Weighted clusters for a compass–Heisenberg-type model on the triangle-decorated NbO net, K = (1, 1, 1), J = −0.2

Spins 1/2 with Pauli matrices σ = (X, Y, Z) sit on the infinite NbO net with an extra site joined to both ends of every bond. Its 3D cell has nine sites (A1 to A3, B1 to B6), and A2(1,1,0) is A2 shifted by (1,1,0) cells. Each cell's 18 bonds form three symmetry classes:
class 1, K₁ = 1: x-bonds A1–A2, A1–A2(1,1,0), A1–A3(1,0,0), A1–A3(0,0,−1), A2–A3, A2–A3(0,−1,−1) (original bonds, making a connected net)
class 2, K₂ = 1: y-bonds A1–B3, A1–B6, A2–B4, A2–B5(0,−1,−1), A3–B1(0,0,1), A3–B2(−1,0,0) (making three-site paths)
class 3, K₃ = 1: x-bonds A1–B1, A1–B2, A2–B3, A2–B6(−1,−1,0), A3–B4, A3–B5 (making three-site paths)
H = Σ K σᵞᵢσᵞⱼ + J Σ σᵢ·σⱼ counts each bond once, with J = −0.2. Here γ is the bond's own axis. Bound the ground-state energy per site, e.

Bounds are rounded outwards (lower ones down, upper ones up). Gaps and percentages come from the printed numbers.

Let k₁, k₂, k₃ be the means of ⟨σᵞσᵞ⟩ over each class and c₁, c₂, c₃ those of ⟨σ·σ⟩ over each class. Then e = (2/3)k₁ + (2/3)k₂ + (2/3)k₃ − (2/15)c₁ − (2/15)c₂ − (2/15)c₃. One bond is diagonal in Bell states, with levels −0.4, −1.2, 0.8, 0.8. Term by term, e ≥ −2 × 1.2 = −2.4000.

Any state bounds e from above. These repeat a unit along the given cell vectors, perhaps with commuting or disjoint gates on top, so that interval arithmetic can evaluate them on the infinite lattice.
optimized unit | repeated by | e ≤
18 unentangled spins | (1,1,0) (1,0,1) (0,1,1) | −1.2 + 10⁻⁶
18 spins with 36 commuting gates exp(−iθSᶻSᶻ), one a bond, in local axes | (1,1,0) (1,0,1) (0,1,1) | −1.2735
one 16-site and two 1-site clusters | (1,1,0) (1,0,1) (0,1,1) | −1.2448
one 16-site and two 1-site clusters joined by three 4-site gates | (1,1,0) (1,0,1) (0,1,1) | −1.2730

For Anderson's cluster bound, spread one cell's total couplings, 6 for k₁, 6 for k₂, 6 for k₃, −1.2 for c₁, −1.2 for c₂ and −1.2 for c₃, over the matching terms in a cluster, to make an operator W. Averaged over its symmetry copies, ⟨W⟩ = 9e in the ground state, so e ≥ λ/9 for its lowest eigenvalue λ. The weights can be tuned, and other terms added with weights that cancel over equivalent places, since neither changes that average. These are six of 50 clusters tried with tuned weights, each the best trade-off of bound and simplicity in its size range, except II, picked as a weaker contrast:
I, B1 with its two neighbours and two further sites: B1, A1, A3(0,0,−1), B3, B6
II, A1 with four of its eight neighbours: A1, B3, B6, A2, A2(1,1,0)
III, A1 with six of its eight neighbours: A1, B1, B2, A3(1,0,0), A3(0,0,−1), B3, B6
IV, A1 with its eight neighbours: A1, B1, B2, A3(1,0,0), A3(0,0,−1), B3, B6, A2, A2(1,1,0)
V, A1 with its eight neighbours and two further sites: A1, B1, B2, A3(1,0,0), A3(0,0,−1), B3, B6, A2, A2(1,1,0), B1(1,0,1), B2(−1,0,−1)
VI, A1 with its eight neighbours and four further sites: A1, B1, B2, A3(1,0,0), A3(0,0,−1), B3, B6, A2, A2(1,1,0), B1(1,0,1), B2(−1,0,−1), B3(1,1,0), B6(−1,−1,0)

The table has certified lower bounds on e, with the number of free weights in brackets. The gap is from a row's best bound to the best trial state's energy, relative to that energy's magnitude, 1.2735.
cluster | sites | bonds by class | equal weights | tuned weights | added pair terms | added four-site terms | gap | seconds
I | 5 | 1+3+1 | −1.3800 | −1.3399 (2) | −1.3394 (4) | none free | 5.2% | 0.1
II | 5 | 2+2+2 | −1.3859 | none free | none free | none free | 8.8% | <0.1
III | 7 | 2+4+2 | −1.3235 | −1.2941 (2) | −1.2894 (4) | none free | 1.2% | 0.4
IV | 9 | 4+4+4 | −1.3679 | −1.2803 (6) | −1.2767 (12) | none free | 0.25% | 2
V | 11 | 4+6+4 | −1.3686 | −1.2788 (8) | −1.2759 (22) | not run | 0.19% | 6
VI | 13 | 4+6+6 | −1.3673 | −1.2788 (10) | −1.2759 (35) | not run | 0.19% | 37
On V, tuned weights close 94% of the gap from −1.3686 and added pair terms 3.0%.

Number the sites of IV from 1 to 9. Each row's terms share its weight evenly.
for | terms | equal weight | mean in a ground state of that W | tuned weight
k₁ | 1–4, 1–5 | 3 | −0.795 | 3.2
k₁ | 1–8, 1–9 | 3 | −0.880 | 2.8
k₂ | 1–6, 1–7 | 3 | −0.183 | 4.5
k₂ | 2–5, 3–4 | 3 | −0.552 | 1.5
k₃ | 1–2, 1–3 | 3 | −0.795 | 7.8
k₃ | 6–8, 7–9 | 3 | −0.975 | −1.8
c₁ | 1–4, 1–5 | −0.6 | −0.635 | −0.7
c₁ | 1–8, 1–9 | −0.6 | −0.754 | −0.5
c₂ | 1–6, 1–7 | −0.6 | 0.913 | −2.3
c₂ | 2–5, 3–4 | −0.6 | 1.000 | 1.1
c₃ | 1–2, 1–3 | −0.6 | −0.635 | −1
c₃ | 6–8, 7–9 | −0.6 | −0.271 | −0.2
Equal weights let k₂ be −0.552 on 2–5 but −0.183 on the equivalent 1–6. Tuning gives these two terms the weights 0.75 and 2.3, and both means become −0.182 in a mixture of the tuned W's lowest states. With these rounded weights, interval Cholesky factorization proves W ≥ −11.5232, so e ≥ −1.2804. The table's −1.2803 comes from a separate certificate, with the weights tuned to seven decimals.

That optimum still tells apart operators that the lattice makes equivalent. Added terms equalize the set below, the best of up to four tried, using one of the six further free weights.
added terms | mean beforehand | weight
Z₁Z₆, Z₁Z₇ | 0.206 | 3.13
Z₃Z₄, Z₂Z₅ | 0.173 | −3.13
The twelve earlier weights are now 3.95, 2.05, 7.5, −1.5, 7.06, −1.06, −0.58, −0.62, −4.16, 2.96, −0.93, −0.27. With this rounding, W ≥ −11.4936, so e ≥ −1.2771, a gain of 0.0033. The table's −1.2767 comes from a separate certificate, with all twelve free weights tuned to seven decimals.

The best lower bound is the table's entry for V with added pair terms, whose certificate isn't printed. So −1.2759 ≤ e ≤ −1.2735, which is 0.0735 to 0.0759 below the unentangled state's −1.2.
uncertified mean | optimum of cluster V | best trial state | difference × coefficient in e
k₁ | −0.9180 | −0.9238 | −0.0039
k₂ | −0.1804 | −0.1688 | 0.0077
k₃ | −0.9439 | −0.9493 | −0.0036
c₁ | −0.8303 | −0.8456 | 0.0020
c₂ | 0.9588 | 0.9738 | −0.0020
c₃ | −0.7707 | −0.7860 | 0.0020
The last column adds up to 0.0022, which differs from cluster V's gap of 0.0024 owing to rounding.

Retuning cluster V, without added terms, at other values of J gives these bounds, beside some of its uncertified means:
J | e ≥ | c₁ | c₂ | c₃
−0.8 | −1.7580 | 0.86 | 0.97 | 0.91
−0.6 | −1.4081 | 0.69 | 0.95 | 0.81
−0.4 | −1.2355 | −0.51 | 0.96 | −0.38
0 | −1.3834 | −0.95 | 0.97 | −0.96
0.2 | −1.5281 | −1.01 | 0.93 | −1.15
0.6 | −1.9334 | −0.91 | 0.48 | −1.38
Used as a trial state at another J, the original ground state has energy e + ((2/3)c₁ + (2/3)c₂ + (2/3)c₃)(J + 0.2), which can't be below that row's bound. Since e ≤ −1.2735, J = 0 gives (2/3)c₁ + (2/3)c₂ + (2/3)c₃ ≥ (−1.3834 + 1.2735)/0.2 ≥ −0.550 and J = −0.4 gives (2/3)c₁ + (2/3)c₂ + (2/3)c₃ ≤ (−1.2355 + 1.2735)/(−0.2) ≤ −0.190.